Ising model on the rectangular lattice: how to share the energy among clusters

The infinite rectangular lattice consists of the integer points (x, y), with metric R² = x² + 2y². Each site has a spin σ = ±1, and H = Σ J σᵢσⱼ − Σ h σᵢ, counting each pair once, with couplings labelled by symmetry class.

class | R² | example | pairs per site
1 | 1 | (0,0) to (1,0) | 1
2 | 2 | (0,0) to (0,1) | 1
3 | 3 | (0,0) to (1,1) | 2

Bound the ground-state energy per site, E₀, for (J₁, J₂, J₃, h) = (8, 6, 3, 7), (3, 3, 3, 14) and (20, 3, 5, 49).

With spatial averages M = ⟨σ⟩ and C = ⟨σᵢσⱼ⟩, the energy per site is E = J₁C₁ + J₂C₂ + 2J₃C₃ − hM. If a cluster's energy ε averages to E over its symmetry images, then E₀ ≥ min ε. Equal shares divide each coefficient by the number of such terms in the cluster. Optimized shares, from a linear program, move weight between terms that are congruent under the lattice's symmetries. Consistent marginals also allow differences of congruent products that are not in H, which average to zero too. Every bound is checked exactly on all states. The clusters need not be nested, and a site's letter also stands for its value.

sites | cluster | terms in M, C₁, C₂, C₃ | states up to symmetry
5 | a (0,−1), b (−1,0), c (0,0), d (1,0), e (0,1) | 5, 2, 2, 4 | 18
6 | a (0,0), b (1,0), c (2,0), d (0,1), e (1,1), f (2,1) | 6, 4, 3, 4 | 24
8 | a (0,−1), b (1,−1), c (−1,0), d (0,0), e (1,0), f (2,0), g (0,1), k (1,1) | 8, 5, 4, 8 | 88
9 | a (0,0), b (1,0), c (2,0), d (0,1), e (1,1), f (2,1), g (0,2), k (1,2), l (2,2) | 9, 6, 6, 8 | 168
12 | a (0,−1), b (1,−1), c (−1,0), d (0,0), e (1,0), f (2,0), g (−1,1), k (0,1), l (1,1), m (2,1), o (0,2), p (1,2) | 12, 8, 8, 14 | 1072

The 6-site cluster can be checked by hand. The table below lists its states up to symmetry, with their sums of the terms in M, C₁, C₂, C₃, and their energies.
For (8, 6, 3, 7), equal shares for (M, C₁, C₂, C₃) are (−7/6, 2, 2, 3/2), which gives ε₁ ≥ −31/3. Adding (7/24)(a + c + d + f) − (7/12)(b + e), which averages to 0, gives ε₁′ ≥ −8.
For (3, 3, 3, 14), equal shares are (−7/3, 3/4, 1, 3/2), which gives ε₂ ≥ −32/3. Adding (11/24)(a + c + d + f) − (11/12)(b + e) − (1/8)(ad + cf) + (1/4)be, which averages to 0, gives ε₂′ ≥ −7.
For (20, 3, 5, 49), equal shares are (−49/6, 5, 1, 5/2), which gives ε₃ ≥ −130/3. Adding (49/24)(a + c + d + f) − (49/12)(b + e), which averages to 0, gives ε₃′ ≥ −27.

abcdef | sums of its terms | 6ε₁ | 4ε₁′ | 12ε₂ | 2ε₂′ | 6ε₃ | 4ε₃′
++++++ | 6, 4, 3, 4 | 78 | 52 | −24 | −4 | −96 | −64
+++++− | 4, 2, 1, 2 | 26 | 15 | −46 | −9 | −100 | −83
++++−+ | 4, 0, 1, 0 | −16 | −6 | −100 | −14 | −190 | −94
++++−− | 2, 2, −1, −2 | −20 | −11 | −86 | −13 | −74 | −33
+++−+− | 2, 0, −1, 0 | −26 | −22 | −68 | −14 | −104 | −102
+++−−− | 0, 4, −3, −4 | −24 | −16 | −72 | −12 | 42 | 28
++−++− | 2, 0, 3, 0 | 22 | 10 | −20 | −7 | −80 | −86
++−+−+ | 2, −2, −1, 2 | −32 | −19 | −50 | −7 | −134 | −73
++−+−− | 0, 0, 1, 0 | 12 | 8 | 12 | 1 | 6 | 4
++−−++ | 2, 0, −1, 0 | −26 | −22 | −68 | −14 | −104 | −102
++−−+− | 0, −2, 1, −2 | −30 | −27 | −42 | −12 | −84 | −105
++−−−+ | 0, 0, −3, 0 | −36 | −24 | −36 | −6 | −18 | −12
++−−−− | −2, 2, −1, −2 | 8 | 3 | 26 | 2 | 122 | 65
+−++−+ | 2, −4, 3, −4 | −62 | −32 | −128 | −14 | −260 | −108
+−++−− | 0, −2, 1, −2 | −30 | −13 | −42 | −1 | −84 | −7
+−+−+− | 0, −4, −3, 4 | −48 | −32 | 0 | 0 | −78 | −52
+−+−−− | −2, 0, −1, 0 | 2 | 6 | 44 | 12 | 92 | 94
+−−+−− | −2, 0, 3, 0 | 50 | 38 | 92 | 19 | 116 | 110
+−−−+− | −2, −2, −1, 2 | −4 | −5 | 62 | 8 | 62 | 25
+−−−−+ | −2, 0, −1, 0 | 2 | 6 | 44 | 12 | 92 | 94
+−−−−− | −4, 2, 1, 2 | 82 | 57 | 178 | 32 | 292 | 211
−+−−+− | −2, −4, 3, −4 | −34 | −32 | −16 | −10 | −64 | −108
−+−−−− | −4, 0, 1, 0 | 40 | 22 | 124 | 16 | 202 | 102
−−−−−− | −6, 4, 3, 4 | 162 | 108 | 312 | 52 | 492 | 328

For (8, 6, 3, 7), take σ = −1 only where x + y ≡ 0 mod 2 (2-site cell). Its moments (M, C₁, C₂, C₃) are (0, −1, −1, 1), so E₀ ≤ −8. The table gives a lowest state of each cluster under equal shares, and its lower bounds. Gaps, in brackets, are relative to the ordering energy (a uniformly random configuration’s energy minus this one’s), 8. Consistent marginals gain nothing over optimized shares on these clusters.

sites | lowest state | equal | optimized
5 | ++−++ | −61/5 (53%) | −9 (13%)
6 | +−++−+ | −31/3 (29%) | −8
8 | +−+−+++− | −191/20 (19%) | −8
9 | +−++−++−+ | −31/3 (29%) | −8
12 | +−−+−++−+−−+ | −62/7 (11%) | −8

So E₀ = −8. On 5 sites equal shares pick ++−++, which, averaged over the cluster's symmetries, gives ⟨c⟩ = −1 but ⟨a⟩ = 1, although these are congruent.

For (3, 3, 3, 14), take σ = −1 only where 2x + y ≡ 0 mod 4 (4-site cell). Its moments are (1/2, 0, 0, 0), so E₀ ≤ −7. Gaps, in brackets, are relative to the ordering energy, 7. Consistent marginals gain nothing over optimized shares on these clusters.

sites | lowest state | equal | optimized
5 | +−+−+ | −44/5 (26%) | −26/3 (24%)
6 | +−++−+ | −32/3 (52%) | −7
8 | +++−−+++ | −47/5 (34%) | −7
9 | +++−−−+++ | −32/3 (52%) | −7
12 | ++++−+−+−+++ | −55/7 (12%) | −7

So E₀ = −7. On 5 sites equal shares pick +−+−+, which gives ⟨b⟩ = −1 but ⟨a⟩ = 1.

For (20, 3, 5, 49), take σ = −1 only where x ≡ 0 mod 2 (2-site cell). Its moments are (0, −1, 1, −1), so E₀ ≤ −27. Gaps, in brackets, are relative to the ordering energy, 27. Consistent marginals gain nothing over optimized shares on these clusters.

sites | lowest state | equal | optimized
5 | ++−++ | −212/5 (57%) | −82/3 (1.2%)
6 | +−++−+ | −130/3 (60%) | −27
8 | +++−+−++ | −57/2 (5.6%) | −27
9 | +−++−++−+ | −130/3 (60%) | −27
12 | ++++−+−+−+++ | −845/28 (12%) | −27

So E₀ = −27.

The linear programs for the two largest clusters took 0.08 s on 9 sites and 0.7 s on 12 sites.